The spin of five strongly repelling electrons on a six-site cluster with nine bonds

The six sites have one orbital each, and the nine bonds are 1–2–3–4–5–6, 1–3, 1–5, 2–5 and 3–6. The Hamiltonian is H = −t Σ hᵢⱼ + U Σ nᵢ↑nᵢ↓, where hᵢⱼ = Σσ (c†ᵢσ cⱼσ + h.c.) hops along a bond. Here t = 1, so energies are in units of t.

This finite Hubbard model holds five electrons, and E(S) is its lowest energy with total spin S. Which spin does the ground state have at large U, and from which U on can that be proved?

Each U that suffices for the proof is rounded up, as are bounds marked ≤. Ratios come from the printed numbers.

The one-electron levels are −3.1413, −0.4849, 0 (twice), 1 and 2.6262. The fully polarized state fills the lowest five, for an energy of −2.6262 at any U. There is one hole, and the product of the matrix elements −t is negative around the loop through sites 1, 2 and 3, so Nagaoka's sign condition fails. Let T be the hopping, P project on states with no doubly occupied site, and Q = 1 − P. At U = ∞ only PTP is left.

S | multiplets in P | in Q | lowest of T | lowest of PTP
1/2 | 30 | 180 | −7.2524 | −2.7734
3/2 | 24 | 60 | −6.7675 | −2.9254
5/2 | 6 | 0 | −2.6262 | −2.6262

The quartet wins at U = ∞, and since that state feels no repulsion, its energy E* ≈ −2.9254 is an upper bound at every U. For another spin, let γ be the height of PTP above E*, and κ the depth of T below E*, so that Q(H − E*)Q ≥ U − κ. With B = QTP, the Schur complement shows that this spin lies above E* once U > κ + ‖B(PTP − E*)⁻¹B†‖, and more crudely once U > κ + ‖B‖²/γ. For S = 1/2 the crude value is about 4.3270 + 19.92/0.1520. Keeping all of QHQ gives the exact U at which the spin passes E*. Each value is rounded up and verified (0.04 s in all), and covers every larger U. S = 5/2 has no states in Q, and stays above E*.

S | κ | γ | ‖B‖² | U that suffices: crude | with the resolvent | with all of QHQ
1/2 | 4.3270 | 0.1520 | 19.92 | 136 | 97.3 | 91.6

So the ground state is a quartet for every U ≥ 91.6. The crude test asks for 1.48 times that, and the resolvent for 1.06 times. The quartet's own energy is lower at finite U, and an upper bound found at one U holds for all smaller U. Using it in place of E* extends the proof a step at a time.

from U | E(3/2) ≤ | first other spin to reach it | proved down to U
91.6 | −3.0436 | 1/2 | 51
51 | −3.1368 | 1/2 | 37.6
37.6 | −3.2110 | 1/2 | 31
31 | −3.2706 | 1/2 | 27.1
27.1 | −3.3190 | 1/2 | 24.6
24.6 | −3.3579 | 1/2 | 22.8
22.8 | −3.3910 | 1/2 | 21.5
21.5 | −3.4181 | 1/2 | 20.6

Together these prove S = 3/2 for all U ≥ 20.6, where we stop. Uncertified values of E(S) − E*, for the spins that depend on U, are:

U | S = 1/2 | S = 3/2
2 | −2.931 | −2.751
5 | −1.851 | −1.741
10 | −1.060 | −1.005
20 | −0.508 | −0.528
50 | −0.123 | −0.216
100 | 0.013 | −0.108
200 | 0.082 | −0.054

Other electron numbers N < 6 go the same way.

N | E* | other S | κ | γ | ‖B‖² | U with the resolvent | with all of QHQ
2 | −4.9838 (S = 0) | 1 | −1.3576 | 1.3576 | 0.00 | 0 | 0
3 | −4.7524 (S = 1/2) | 3/2 | −1.1262 | 1.1262 | 0.00 | 0 | 0
4 | −4.1343 (S = 0) | 1 | 2.6332 | 0.0493 | 14.88 | 228 | 223
4 | the same | 2 | −0.5081 | 0.5081 | 0.00 | 0 | 0